Electrons at fillings 2/9, 4/11 and 4/7 of graphene's N = 2 Landau level, with softened Coulomb repulsion

Spin-polarized electrons on the infinite plane are confined to graphene's N = 2 Landau level, with ν particles per flux quantum. Lengths are in magnetic lengths ℓ, and energies in e²/ℓ. The Coulomb law is softened over a length 0.4. The pair potential is v(r) = 1/√(r² + 0.16), with transform v̂(k) = 2π exp(−0.4k)/k. The level's form factor is F = 1 − (3/4)x + (1/16)x², with x = k². We bound ε, the least interaction energy per particle less the uniform mean field, in this projected model.

Bounds are rounded outwards: lower ones and their terms down, and upper ones (the trial states' energies) up. Gaps and percentages come from the printed numbers.

The guiding centres Rⱼ have a structure factor s = ⟨|Σⱼ exp(ik·Rⱼ)|²⟩/N ≥ 0, averaged over angles and without the mean density's peak. Write x = k² and [f] = ∫s f exp(−x/2) dx. A particle has on average aₘ = 2ν − 2(−1)ᵐ + [Lₘ] ≥ 0 partners of relative angular momentum m, with Laguerre's Lₘ(x). The statistics make aₘ = 0 for even m. Pairs of holes can't be negative in number either, so aₘ ≥ 8 − 4/ν for odd m. With U = (1 − (3/4)x + (1/16)x²)² v̂/(4π), ε = ε₀ + [U]/2, where ε₀ = −½∫U exp(−x/2) dx = −0.27984, rounded down. Since s ≥ 0, any W ≤ U has [W] ≤ [U]. A certificate is a W whose moment the constraints bound from below. Interval arithmetic proves each inequality for all x > 0.

Those are the pair constraints. For three-fermion operators O, ⟨O†O + OO†⟩ ≥ 0 gives matrix conditions on the same unknowns. T2 is for a pair with odd m and a hole with angular momentum j about it, up to some m + j. Its diagonal is aₘ/4 + [ψ] ≥ 1, where ψ = 2(i!/(i + l)!) xˡ Lᵢ⁽ˡ⁾(x)² exp(−x/2), i = min(m, j) and l = |m − j|. T1 is for three particles, up to some total angular momentum, and starts with 3a₁ + a₃ ≥ 16 − 16/(3ν).

ν = 2/9.
W = 0.035L₀ + 0.0032L₁ + 0.0206L₂ + 0.0199L₃ + 0.0106L₄ + 0.0029L₅ = 0.0922 − 0.161x + 0.1729x²/2 − 0.0913x³/6 + 0.0251x⁴/24 − 0.0029x⁵/120 ≤ U

x | 0.5 | 1 | 1.7 | 4 | 6 | 10 | 14.3
U | 0.2187 | 0.0327 | 0.0020 | 0.1123 | 0.1197 | 0.0028 | 0.2720
W | 0.0315 | 0.0035 | 0.0020 | 0.1005 | 0.1191 | −0.0478 | 0.2531

So [W] = 0.0804 − 0.1844ν + 0.0032a₁ + 0.0199a₃ + 0.0029a₅, and ε ≥ −0.27984 + 0.01971 = −0.26013.

ν = 4/11.
W = 0.0273L₀ + 0.017L₂ + 0.0161L₃ + 0.0082L₄ + 0.0018L₅ = 0.0704 − 0.1241x + 0.1325x²/2 − 0.0669x³/6 + 0.0172x⁴/24 − 0.0018x⁵/120 ≤ U

x | 0.5 | 1 | 1.6 | 4 | 7.1 | 10 | 16.2
U | 0.2187 | 0.0327 | 0.0004 | 0.1123 | 0.0891 | 0.0028 | 0.6851
W | 0.0236 | 0.0021 | 0.0003 | 0.0885 | 0.0888 | −0.0289 | 0.6658

So [W] = 0.0692 − 0.1408ν + 0.0161a₃ + 0.0018a₅, and ε ≥ −0.27984 + 0.00900 = −0.27084.

ν = 4/7.
W = 0.0218L₀ + 0.0138L₂ + 0.0118L₃ + 0.0047L₄ − 0.0009L₆ = 0.0512 − 0.0764x + 0.0639x²/2 − 0.0126x³/6 − 0.0088x⁴/24 + 0.0054x⁵/120 − 0.0009x⁶/720 ≤ U

x | 0.5 | 1 | 1.6 | 4 | 7.4 | 10 | 15.4
U | 0.2187 | 0.0327 | 0.0004 | 0.1123 | 0.0787 | 0.0028 | 0.4840
W | 0.0207 | 0.0043 | 0.0002 | 0.0695 | 0.0782 | −0.0345 | 0.4629

So [W] ≥ 0.00848 + 0.0118(a₃ − 1), and ε ≥ −0.27984 + 0.00424 = −0.27560.

Upper bounds come from Hartree–Fock states. Uniform occupation gives νε₀, and each density wave adds its direct energy less its exchange.

State | ν = 2/9 | ν = 4/11 | ν = 4/7
uniform occupation | −0.0621 | −0.1017 | −0.1599
stripes | −0.2118 (period 5.7) | −0.2340 (period 5.6) | −0.2506 (period 5.6)
triangular Wigner crystal | −0.2355 | −0.2315 | −0.2442 (of holes)
triangular crystal of 2-particle bubbles | −0.2163 | −0.2446 | −0.2545 (of holes)
triangular crystal of 3-particle bubbles | −0.1659 | −0.2314 | −0.2515 (of holes)
triangular crystal of 4-particle bubbles | – | −0.2073 | −0.2410 (of holes)

Optimized lower bounds follow, first from the pair constraints up to a given m, and last with one group of them left out.

Constraints | ν = 2/9 | ν = 4/11 | ν = 4/7 | Time
s ≥ 0 alone | −0.2799 | −0.2799 | −0.2799 | –
m ≤ 1 | −0.2799 | −0.2799 | −0.2799 | 0.04 s
m ≤ 3 | −0.2729 | −0.2771 | −0.2789 | 0.05 s
m ≤ 5 | −0.2600 | −0.2708 | −0.2763 | 0.07 s
m ≤ 7 | −0.2592 | −0.2706 | −0.2756 | 0.1 s
m ≤ 11 | −0.2588 | −0.2704 | −0.2755 | 0.09 s
m ≤ 15 | −0.2585 | −0.2701 | −0.2753 | 0.1 s
m ≤ 19 | −0.2583 | −0.2699 | −0.2752 | 0.2 s
pairs and T1 to 15 | −0.2583 | −0.2697 | −0.2726 | 0.2 s
pairs and T2 to 4 | −0.2583 | −0.2698 | −0.2748 | 0.1 s
pairs and T2 to 10 | −0.2571 | −0.2656 | −0.2703 | 0.5 s
pairs and T1 to 15 and T2 to 16 | −0.2539 | −0.2634 | −0.2688 | 1.3 s
m ≤ 19 without the statistics' zeros | −0.2587 | −0.2707 | −0.2762 | –
m ≤ 19 without aₘ ≥ 0 | −0.2794 | −0.2795 | −0.2752 | –
m ≤ 19 without hole pairs | – | – | −0.2796 | –

With gaps relative to the best trial state's gain over uniform occupation:
At ν = 2/9, −0.2539 ≤ ε ≤ −0.2355 (11%); T1 and T2 close 19% of the gap that pairs leave.
At ν = 4/11, −0.2634 ≤ ε ≤ −0.2446 (13%); T1 and T2 close 26% of the gap that pairs leave.
At ν = 4/7, −0.2688 ≤ ε ≤ −0.2545 (15%); T1 and T2 close 31% of the gap that pairs leave.

The first amplitudes at the relaxations' optima are uncertified, and 0 means under 0.0005.

m | 1 | 3 | 5 | 7
pseudopotential Vₘ | 0.380 | 0.314 | 0.240 | 0.198
ν = 2/9: aₘ with pair constraints | 0 | 0 | 0 | 3.39
with T1 and T2 | 0.13 | 0 | 0.56 | 1.24
in the best trial state | 0.03 | 0.31 | 1.03 | 1.64
ν = 4/11: aₘ with pair constraints | 1.06 | 0 | 0.37 | 5.47
with T1 and T2 | 1.07 | 0 | 1.93 | 1.51
in the best trial state | 1.07 | 0.58 | 1.37 | 1.85
ν = 4/7: aₘ with pair constraints | 2.09 | 1.00 | 2.06 | 4.71
with T1 and T2 | 2.04 | 1.26 | 2.72 | 2.26
in the best trial state | 1.91 | 1.82 | 2.41 | 2.66